Glauber dynamics of the Ising antiferromagnet in a field on the pyrochlore lattice

Every site of the pyrochlore lattice (each site has 6 neighbours) has a spin + or −. A configuration's weight has a factor 2/3 per bond with equal spins and 5 per +. At rate 1 each site is redrawn given the rest. Bound the generator's least nonzero decay rate Δ, for all large periodic systems whose sides are multiples of 6 cells.

All bounds and ranges are rounded outwards (lower limits down, upper ones up). The percentage width comes from the printed bounds.

Dobrushin's bound. A one-site difference between two coupled copies heals at rate 1. It spreads to a neighbour no faster than its influence, the total variation by which it changes that neighbour's law. So Δ ≥ 1 − Σ influence. Throughout, outside neighbours are treated as independent, even if shared or adjacent, which only adds cases. A site's law, as one neighbour (the partner) changes, with one row for each value of its odds:
other neighbours | odds +:− without the partner | P(+) if the partner is +, − | influence (decimals rounded up)
+++++ | 160:243 | 320/1049, 80/161 | 0.1919
++++− | 40:27 | 80/161, 20/29 | 900/4669
+++−− | 10:3 | 20/29, 5/6 | 25/174
++−−− | 15:2 | 5/6, 45/49 | 25/294
+−−−− | 135:8 | 45/49, 405/421 | 900/20629
−−−−− | 1215:32 | 405/421, 3645/3709 | 0.0208
With the largest influences rounded up, 1 − (6·0.1928) is about −0.16, so it fails.

Pairs. Minus the generator is a sum H of projectors hₓ = 1 − (conditional average over site x), which commute unless adjacent, so H² ≥ H + Σ{h,h′} over bonds. Also {h,h′} ≥ −c(h + h′), with c the two sites' maximal correlation given the rest. The largest distinct values:
their odds without each other | joint weights | c²
40:27, 40:27 | [[1600,1620], [1620,729]] | 1458000²/(3220·2349·3220·2349) = 0.03716
So the largest c equals the largest influence, and this gains nothing on Dobrushin.

The coefficient of h may depend on the other sites, which h leaves alone. An exact check shows {h,h′} + ah + a′h′ ≥ 0 with these a, listed by the site's odds without its partner, for partner +, −:
160:243 → 0.163, 0.21; 1215:32 → 0.019, 0.163; 40:27 → 0.154, 0.256; 135:8 → 0.038, 0.192; 10:3 → 0.117, 0.255; 15:2 → 0.072, 0.226
Over its bonds, a site's a add up to 6·0.163 = 0.978 amid ++++++; 0.21 + 5·0.154 = 0.98 amid +++++−; 2·0.256 + 4·0.117 = 0.98 amid ++++−−; 3·0.255 + 3·0.072 = 0.981 amid +++−−−; 2·0.038 + 4·0.226 = 0.98 amid ++−−−−; 0.019 + 5·0.192 = 0.979 amid +−−−−−; 6·0.163 = 0.978 amid −−−−−−. The largest possible sum is 0.981, so Δ ≥ 0.019.

Clusters. A semidefinite program shares the products in H² among the bonds and the connected sets of k sites, so that each set's Σb{h,h′} + Σah is ≥ 0 for every boundary. Then Δ ≥ 1 − Σa, summed over the sets that contain a site.
k | shapes | boundary cases | Δ ≥ (each a constant) | Δ ≥ (each a depends on the neighbours) | unknowns in the latter | seconds
2 | 1 | 21 | fails (≈ −0.16) | 0.0220 | 12 | 0.05
3 | 2 | 161 | 0.423 | 0.455 | 57 | 0.4
4 | 3 | 881 | 0.616 | 0.627 | 125 | 12
Without the positive products of non-neighbours, k = 4 gives 0.627.

Upper bound. Δ ≤ ⟨H²⟩/⟨H⟩ for any test function. Take Σεₓuₓ, with u = 1, −1 on +, − and ε having phases in multiples of π/3 whose differences have mean cosine −1/3 (averaging over the pattern's symmetric images gives every such bond that mean). With dₓ = hₓuₓ, the ratio is 1 + 2Σ_bonds Re(ε*ε′)⟨dd′⟩/Σ_sites |ε|²⟨d²⟩. Each average lies between its extremes over all boundary conditions of a surrounding patch:
patch | ⟨d²⟩ | ⟨dd′⟩ | Δ ≤
10 sites (0.02 s) | 0.615 to 0.912 | 0.08 to 0.172 | 0.825
14 sites (0.03 s) | 0.627 to 0.903 | 0.083 to 0.167 | 0.817
20 sites (0.5 s) | 0.649 to 0.874 | 0.087 to 0.157 | 0.801
Per cell, the last is 1 + (−8·0.087)/(4·0.874). So 0.627 ≤ Δ ≤ 0.801, a width of 22% of the upper bound.